Weighted clusters for the SU(3) Heisenberg model on a bond-depleted triangular lattice, J = (1, 1, 1, 1)

SU(3) spins, each with three colours, sit on an infinite triangular lattice with 1/3 of its bonds removed. Its 2D cell has four sites (A, B1, B2, C), and B1(−1,0) is B1 shifted by (−1,0) cells. Each cell's eight bonds form four symmetry classes:
class 1, J₁ = 1: A–B1, A–B1(−1,0), A–B2, A–B2(−1,0) (making one-dimensional strands)
class 2, J₂ = 1: B1–B2 (making dimers)
class 3, J₃ = 1: A–C, A–C(0,1) (making chains)
class 4, J₄ = 1: B1–B2(0,1) (making dimers)
H = Σ J Pᵢⱼ counts each bond once. Pᵢⱼ swaps two sites' colours. Bound the ground-state energy per site, e.

Bounds are rounded outwards (lower ones down, upper ones up). Unless stated otherwise, gaps and percentages come from the printed numbers.

Let p₁, p₂, p₃, p₄ be the means of ⟨P⟩ over each class. Then e = p₁ + 0.25 p₂ + 0.5 p₃ + 0.25 p₄. The contents of Young diagrams with at most three rows show 2p₁ + 2p₃ ≥ −2 on a four-arm star (A, B1, B2, C, C(0,1)) and 2p₁ + p₂ + p₄ ≥ −2 on a four-arm star (B1, A, B2, A(1,0), B2(0,1)). Multiplying by 0.25 and 0.25 and summing gives e ≥ −1.0000.

Any state bounds e from above. These repeat a unit along the given cell vectors, perhaps with commuting or disjoint gates on top, so that interval arithmetic can evaluate them on the infinite lattice.
optimized unit | repeated by | e ≤
four unentangled spins | (1,0) (0,1) | 10⁻⁶
two 10-site clusters | (2,−1) (1,2) | −0.4932
one 10-site and one 6-site cluster joined by four 3-site and two 2-site gates | (2,0) (0,2) | −0.5534

For Anderson's cluster bound, spread one cell's total couplings, 4 for p₁, 1 for p₂, 2 for p₃ and 1 for p₄, over the matching terms in a cluster, to make an operator W. Averaged over its symmetry copies, ⟨W⟩ = 4e in the ground state, so e ≥ λ/4 for its lowest eigenvalue λ. The weights can be tuned, and other terms added with weights that cancel over equivalent places, since neither changes that average. These are four of 27 clusters tried with tuned weights, each the best trade-off of bound and simplicity in its size range, except III, picked as a weaker contrast:
I, a class-1 bond with five of its seven neighbours: A, B1, B2, A(1,0), C(0,1), B2(0,1), C
II, a triangle with six of its seven neighbours: A, B1, B2, B1(−1,0), B2(−1,0), C, C(0,1), B1(0,−1), B2(0,1)
III, a class-3 bond with four of its six neighbours and three further sites: A, C, B2, B2(−1,0), B1, B1(−1,0), B2(0,1), B2(−1,1), A(0,1)
IV, a triangle with its seven neighbours and one further site: A, B1, B2, A(1,0), B1(−1,0), B2(−1,0), A(−1,0), C, C(0,1), B1(0,−1), B2(0,1)

The table has certified lower bounds on e, with the number of free weights in brackets. The gap is from a row's best bound to the best trial state's energy, relative to 1.2201, that state's depth below the infinite-temperature energy 2/3.
cluster | sites | bonds by class | equal weights | tuned weights | added pair terms | added three-site terms | gap | seconds
I | 7 | 4+1+2+1 | −1.1423 | −0.9914 (4) | −0.9880 (9) | −0.9837 (20) | 35% | 0.5
II | 9 | 4+2+2+2 | −0.8723 | −0.8558 (2) | −0.8174 (5) | −0.8112 (12) | 21% | 1
III | 9 | 6+2+1+2 | −1.1419 | −0.9789 (2) | −0.9536 (5) | −0.9521 (13) | 33% | 1
IV | 11 | 8+2+2+2 | −1.1497 | −0.8149 (4) | −0.7879 (11) | not run | 19% | 12
On IV, tuned weights close 56% of the gap from −1.1497 and added pair terms 4.5%.

Number the sites of IV from 1 to 11. Each row's terms share its weight evenly.
for | terms | equal weight | mean in a ground state of that W | tuned weight
p₁ | 1–2, 1–3 | 1 | 0.156 | 1.978
p₁ | 1–5, 1–6 | 1 | 0.185 | 1.489
p₁ | 2–4, 3–4 | 1 | −0.814 | 0.444
p₁ | 5–7, 6–7 | 1 | −0.972 | 0.089
p₂ | 2–3 | 0.5 | −0.354 | 0.968
p₂ | 5–6 | 0.5 | −1.000 | 0.032
p₃ | 1–8, 1–9 | 2 | −0.941 | 2
p₄ | 2–11, 3–10 | 1 | −0.595 | 1
Equal weights let p₁ be −0.972 on 5–7 but 0.185 on the equivalent 1–5. Tuning gives these two terms the weights 0.045 and 0.74, and both means become −0.186 in a mixture of the tuned W's lowest states. For the Young diagrams [4,4,3], [5,3,3], [5,4,2], [6,3,2], [7,2,2], W's lowest levels are −3.2598, −3.2592, −3.2343, −3.1613, −3.0104, and no other sector goes below the least of them. With these rounded weights, interval Cholesky factorization proves W ≥ −3.2598, so e ≥ −0.8150. The table's −0.8149 comes from a separate certificate, with the weights tuned to seven decimals.

That optimum still tells apart operators that the lattice makes equivalent. Added terms equalize the sets (a), (b) and (c) in turn, each the best of up to four tried, using four of the seven further free weights.
set | added terms | mean just before its turn | weight
(a) | P on 2–9, 3–8 | 0.483 | 0.192
(a) | P on 5–9, 6–8 | 0.488 | 0.014
(a) | P on 8–10, 9–11 | −0.052 | −0.206
(b) | P on 2–7, 3–7 | 0.150 | 0.125
(b) | P on 4–5, 4–6 | −0.296 | −0.125
(c) | P on 1–10, 1–11 | 0.683 | −0.05
(c) | P on 4–10, 4–11 | 0.828 | 0.05
The eight earlier weights are now 2.047, 1.53, 0.427, −0.004, 0.967, 0.033, 2, 1. With this rounding, W ≥ −3.1519, so e ≥ −0.7880, a gain of 0.027. With unrounded weights, the three steps bring 61%, 35% and 4% of the gain. The table's −0.7879 comes from a separate certificate, with all eleven free weights tuned to seven decimals.

The best lower bound is the table's entry for IV with added pair terms, whose certificate isn't printed. So −0.7879 ≤ e ≤ −0.5534, which is 0.5534 to 0.7879 below the unentangled state's 0. Diagonalizing 8 sites with periods (1,1) (1,−1) gives an uncertified −0.7500.
uncertified mean | optimum of cluster IV | best trial state | difference × coefficient in e
p₁ | −0.2075 | −0.2306 | −0.0231
p₂ | −0.8340 | −0.9615 | −0.0319
p₃ | −0.5313 | −0.2522 | 0.1396
p₄ | −0.4249 | 0.1744 | 0.1498
The last column adds up to 0.2344, which differs from cluster IV's gap of 0.2345 owing to rounding.

Retuning cluster II, without added terms, at other values of J₂ gives these bounds, beside its uncertified means:
J₂ | e ≥ | p₁ | p₂ | p₃ | p₄
0.25 | −0.7063 | −0.26 | 0.24 | −0.48 | −0.90
0.5 | −0.7397 | −0.26 | −0.89 | −0.44 | −0.57
0.75 | −0.7969 | −0.27 | −0.93 | −0.43 | −0.53
1.25 | −0.9157 | −0.28 | −0.96 | −0.43 | −0.49
1.5 | −0.9762 | −0.28 | −0.97 | −0.42 | −0.47
2 | −1.0983 | −0.28 | −0.98 | −0.42 | −0.45
Used as a trial state at another J₂, the original ground state has energy e + (0.25 p₂)(J₂ − 1), which can't be below that row's bound. Since e ≤ −0.5534, J₂ = 0.25 gives p₂ ≤ (−0.7063 + 0.5534)/(−0.1875) ≤ 0.816.